Weighted clusters for the spin-1 bilinear-biquadratic model on a four-coordinated trigonal net, J = (1, 1), b = 1.5

Spins 1 sit on an infinite four-coordinated trigonal net. Its 3D cell has six sites (A1 to A6), and A3(−1,1,−1) is A3 shifted by (−1,1,−1) cells. Each cell's twelve bonds form two symmetry classes:
class 1, J₁ = 1: A1–A3, A1–A3(−1,1,−1), A2–A5, A2–A5(−1,1,1), A4–A6, A4–A6(−1,−1,1) (making chains)
class 2, J₂ = 1: A1–A2, A1–A2(0,0,−1), A3–A4, A3–A4(1,0,0), A5–A6, A5–A6(0,−1,0) (making chains)
H = Σ J [Sᵢ·Sⱼ + b (Sᵢ·Sⱼ)²] counts each bond once, with b = 1.5 and ħ = 1. Bound the ground-state energy per site, e.

Bounds are rounded outwards (lower ones down, upper ones up), and a tiny safety margin can shift even round values. Gaps and percentages come from the printed numbers.

Let c₁, c₂ be the means of ⟨S·S⟩ over each class and q₁, q₂ those of ⟨(S·S)²⟩ over each class. Then e = c₁ + c₂ + 1.5 q₁ + 1.5 q₂. One bond has S·S = −2, −1, 1 at total spin 0, 1, 2, with levels 4, 0.5, 2.5. Term by term, e ≥ 2 × 0.5 = 1.0000.

Any state bounds e from above. These repeat a unit along the given cell vectors, perhaps with commuting or disjoint gates on top, so that interval arithmetic can evaluate them on the infinite lattice.
optimized unit | repeated by | e ≤
six unentangled spins | (1,0,0) (0,1,0) (0,0,1) | 3 + 10⁻⁶
two 6-site clusters | (1,0,0) (1,−1,−1) (0,1,−1) | 2.6737
two 6-site clusters joined by four 3-site gates | (1,0,0) (1,−1,−1) (0,1,−1) | 2.5729

For Anderson's cluster bound, spread one cell's total couplings, 6 for c₁, 6 for c₂, 9 for q₁ and 9 for q₂, over the matching terms in a cluster, to make an operator W. Averaged over its symmetry copies, ⟨W⟩ = 6e in the ground state, so e ≥ λ/6 for its lowest eigenvalue λ. The weights can be tuned, and other terms added with weights that cancel over equivalent places, since neither changes that average. These are five of 35 clusters tried with tuned weights, each the best trade-off of bound and simplicity in its size range, except III, picked as a weaker contrast:
I, A1 with its four neighbours: A1, A2, A2(0,0,−1), A3, A3(−1,1,−1)
II, a class-2 bond with four of its six neighbours: A1, A2, A3, A5, A3(−1,1,−1), A5(−1,1,1)
III, a hexagon: A1, A2, A5, A6, A4, A3
IV, a class-1 bond with its six neighbours: A1, A3, A2, A4, A2(0,0,−1), A4(1,0,0), A1(1,−1,1), A3(−1,1,−1)
V, a class-1 bond with its six neighbours and two further sites: A1, A3, A2, A4, A2(0,0,−1), A4(1,0,0), A1(1,−1,1), A3(−1,1,−1), A5, A6

The table has certified lower bounds on e, with the number of free weights in brackets. The gap is from a row's best bound to the best trial state's energy, relative to 1.4271, that state's depth below the infinite-temperature energy 4.
cluster | sites | bonds by class | equal weights | tuned weights | added pair terms | added four-site terms | gap | seconds
I | 5 | 2+2 | 1.9999 | none free | none free | none free | 40% | <0.1
II | 6 | 4+1 | 1.7126 | 1.7126 (2) | none free | none free | 60% | <0.1
III | 6 | 3+3 | 1.4983 | none free | none free | none free | 75% | <0.1
IV | 8 | 3+4 | 1.9561 | 2.0888 (4) | 2.0893 (8) | 2.0904 (14) | 34% | 1
V | 10 | 5+5 | 1.8599 | 2.1020 (8) | 2.1168 (18) | not run | 32% | 25
On V, tuned weights close 34% of the gap from 1.8599 and added pair terms 2.1%. The 5 sites of I beat the 6 of III by 0.5016.

Number the sites of IV from 1 to 8. Each row's terms share its weight evenly.
for | terms | equal weight | mean in a ground state of that W | tuned weight
c₁ | 1–2 | 2 | −0.178 | 3
c₁ | 1–8, 2–7 | 4 | −0.945 | 3
c₂ | 1–3, 2–4 | 3 | −0.508 | 3
c₂ | 1–5, 2–6 | 3 | −0.508 | 3
q₁ | 1–2 | 3 | 1.136 | 4.6
q₁ | 1–8, 2–7 | 6 | 1.003 | 4.4
q₂ | 1–3, 2–4 | 4.5 | 1.055 | 4.5
q₂ | 1–5, 2–6 | 4.5 | 1.055 | 4.5
Equal weights let c₁ be −0.945 on 1–8 but −0.178 on the equivalent 1–2. Tuning gives these two terms the weights 1.5 and 3.0, and both means become −0.339 in a mixture of the tuned W's lowest states. For total Sᶻ = 0, 1, 2, 3, 4, W's lowest levels are 12.5327, 12.5327, 12.5723, 13.1548, 13.5420, and no other sector goes below the least of them. With these rounded weights, interval Cholesky factorization proves W ≥ 12.5327, so e ≥ 2.0887. The table's 2.0888 comes from a separate certificate, with the weights tuned to seven decimals.

The best lower bound is the table's entry for V with added pair terms, whose certificate isn't printed. So 2.1168 ≤ e ≤ 2.5729, which is 0.4271 to 0.8832 below the unentangled state's 3. Diagonalizing 12 sites with periods (1,−1,0) (0,1,1) (0,1,−1) gives an uncertified 2.3208.
uncertified mean | optimum of cluster V | best trial state | difference × coefficient in e
c₁ | −0.3742 | −0.2962 | 0.0780
c₂ | −0.6727 | −0.3682 | 0.3045
q₁ | 1.0761 | 1.0741 | −0.0030
q₂ | 1.0331 | 1.0840 | 0.0764
The last column adds up to 0.4559, which differs from cluster V's gap of 0.4561 owing to rounding.

Retuning cluster IV, without added terms, at other values of b gives these bounds, beside its uncertified means:
b | e ≥ | c₁ | c₂ | q₁ | q₂
0 | −2.5001 | −1.25 | −1.25 | 2.29 | 2.29
0.5 | −0.3063 | −1.18 | −1.19 | 2.06 | 2.08
1 | 1.0091 | −0.46 | −0.79 | 1.18 | 1.07
2 | 3.1255 | −0.29 | −0.69 | 1.04 | 1.01
2.5 | 4.1468 | −0.27 | −0.67 | 1.02 | 1.01
3.5 | 6.1708 | −0.24 | −0.65 | 1.01 | 1.00
Used as a trial state at another b, the original ground state has energy e + (q₁ + q₂)(b − 1.5), which can't be below that row's bound. Since e ≤ 2.5729, b = 0.5 gives q₁ + q₂ ≤ (−0.3063 − 2.5729)/(−1) ≤ 2.880.